²⁶Mg in the p1/2–s1/2–d5/2 shell model with a Gaussian force, spin 0

²⁶Mg is modelled as six protons and eight neutrons outside an inert ¹²C core, in the finite basis of the orbits 0p1/2, 1s1/2 and 0d5/2 at ε = 0, 3.1 and 3.9 MeV. They interact only through the force v exp(−r₁₂²/(0.8 b)²), for oscillator orbitals of length b, with v = −48, −32, 16 and 80 MeV in triplet-even, singlet-even, triplet-odd and singlet-odd states. Bound E, the lowest of the 76 levels with spin I = 0 and either parity.

Bounds are rounded outwards (lower ones down, upper ones up). Gaps come from the printed numbers.

Diagonal elements of the interaction V, in MeV:
p1/2–p1/2, J = 0, 1: −0.91, −1.94
p1/2–s1/2, J = 0, 1: −2.72, −0.88 (T = 0) and 0.56, −0.23 (T = 1)
p1/2–d5/2, J = 2, 3: −2.29, −1.80 (T = 0) and 0.40, −0.81 (T = 1)
s1/2–s1/2, J = 0, 1: −1.65, −2.47
s1/2–d5/2, J = 2, 3: 0.20, −2.08 (T = 0) and −0.70, 0.34 (T = 1)
d5/2–d5/2, J = 0…5: −1.64, 0.02, −0.29, −0.71, −0.10, −2.24
Between J = 0 pairs in p1/2, s1/2, d5/2, V ≈ [−0.91, −0.35, −1.45; −0.35, −1.65, −0.61; −1.45, −0.61, −1.64].

Average over all determinants of protons (p1/2)² (s1/2)² (d5/2)², neutrons (p1/2)² (s1/2)² (d5/2)⁴. Pair counts times means of the unrounded V, isospin 0 then 1, are 3·(−1.9359) + 3·(−0.9134) for p1/2–p1/2, 4·(−1.3427) + 12·(−0.0348) for p1/2–s1/2, 6·(−2.0001) + 18·(−0.3069) for p1/2–d5/2, 3·(−2.4696) + 3·(−1.6464) for s1/2–s1/2, 6·(−1.1313) + 18·(−0.0886) for s1/2–d5/2 and (14/3)·(−1.4052) + (31/3)·(−0.2681) for d5/2–d5/2. With Σε = 35.8, this centroid, taken without regard to spin, is −26.12.

H is the sum over 91 pairs of V + (ε₁ + ε₂)/13, whose lowest eigenvalues, with their (J, T), are at least −2.999 (1⁺, 0), −2.722 (0⁺, 1), −2.483 (0⁻, 0), −1.988 (2⁻, 0), −1.982 (3⁺, 0), −1.860 (1⁺, 0) and −1.641 (5⁺, 0). So E ≥ 91·(−2.999) ≥ −272.91. By Yang's bound one pair state holds at most 14·8/(2·20) = 14/5 pairs, so filling the multiplets gives E ≥ (42/5)·(−2.999) + (42/5)·(−2.722) + (14/5)·(−2.483) + 14·(−1.988) + (98/5)·(−1.982) + (42/5)·(−1.860) + (147/5)·(−1.641) ≥ −185.56.

Minimizing ⟨H⟩ over two-body density matrices that obey necessary conditions gives a lower bound. Coupled to good angular momentum, the matrix has 30 entries, with ⟨I²⟩ = 0 and ⟨T²⟩ ≥ 2. D, Q and G require ⟨O†O⟩ ≥ 0 for O = aa, a†a† and a†a, and T1 and T2 require ⟨O†O + OO†⟩ ≥ 0 for a†a†a† and a†a†a, in blocks labelled by the rank, parity and isospin of O. Where a row's optimum clearly violates a block not yet imposed, one is named. The last row gives up isospin averaging, to fix exactly Z = 6 valence protons.
conditions | blocks, largest size | E ≥ | gap | violated eigenvalue | time
D | 16, 3 | −213.87 | 3271% | G(1⁺, 0): −14 | 20 ms
DQ | 32, 3 | −52.18 | 368% | G(1⁺, 0): −1.5 | 30 ms
DG | 36, 3 | −38.60 | 124% | Q(3⁺, 0): −0.27 | 60 ms
DQG | 52, 3 | −35.52 | 69% | T2(3/2⁺, 1/2): −0.18 | 60 ms
+T1 | 75, 8 | −35.48 | 68% | T2(3/2⁺, 1/2): −0.18 | 0.1 s
+T2 | 102, 24 | −32.15 | 8.3% | – | 0.3 s
+sharp Z | 110, 48 | −31.97 | 5.0% | – | 1 s
From above, diagonalization in the better parity sector (628 states, 0.1 s) gives −31.69. So −31.97 ≤ E ≤ −31.69 MeV, with the lower bound from the +sharp Z row, whose own certificate isn't printed. Gaps to that upper bound are shares of 5.57 MeV, the trial state's gain below the centroid.

In the trial state, the DQG certificate's squares make up its gap of 3.83 MeV (G 61%, Q 39%). Of its 20 G blocks, these matter most. Listed, from unrounded values, are the lowest eigenvalue at the DQ optimum, the MeV lost if the block is dropped, its squares' value in the trial state, and the main transitions in its leading square (where that is well determined).
block | eigenvalue | loss | value | transitions
(3⁺, 0) | −0.92 | 0.95 | 0.36 | 44% d5/2→d5/2, 33% d5/2→s1/2, 23% s1/2→d5/2
(1⁺, 1) | −0.55 | 0.64 | 1.01 | 48% s1/2→s1/2, 34% d5/2→d5/2, 18% p1/2→p1/2
(1⁺, 0) | −1.47 | 0.43 | 0.08 | –
(3⁻, 0) | −0.46 | 0.23 | 0.16 | 92% d5/2→p1/2, 8% p1/2→d5/2
(3⁺, 1) | −0.07 | 0.12 | 0.56 | 53% d5/2→d5/2, 28% d5/2→s1/2, 19% s1/2→d5/2
(5⁺, 0) | −0.54 | 0.041 | 0.12 | 100% d5/2→d5/2
(1⁻, 0) | −0.74 | 0.024 | 0.02 | 93% s1/2→p1/2, 7% p1/2→s1/2

The orbits' occupations (uncertified), and the number of pairs in the fullest J = 0 isotriplet:
optimum | p1/2 | s1/2 | d5/2 | pairs
DQ | 3.59 | 2.53 | 7.88 | 11.06
DQG | 3.90 | 2.74 | 7.36 | 3.46
+T1 | 3.87 | 2.67 | 7.46 | 3.51
+T2 | 3.92 | 3.12 | 6.96 | 3.07
diagonalization | 3.92 | 3.25 | 6.82 | 3.13

The lowest level of each of these spins, with the same H, has these two lower bounds and upper bound:
I | DQG | +T2, proton number fixed exactly | E ≤
0 | −35.52 | −31.97 | −31.69
2 | −35.34 | −31.78 | −30.75
4 | −34.79 | −31.15 | −29.87
6 | −33.75 | −29.95 | −28.63
8 | −32.10 | −27.92 | −27.78
These figures can't order I = 2 against I = 0. Above the I = 0 level, I = 4 lies at 0.54 to 2.10, I = 6 lies at 1.74 to 3.34 and I = 8 lies at 3.77 to 4.19 MeV.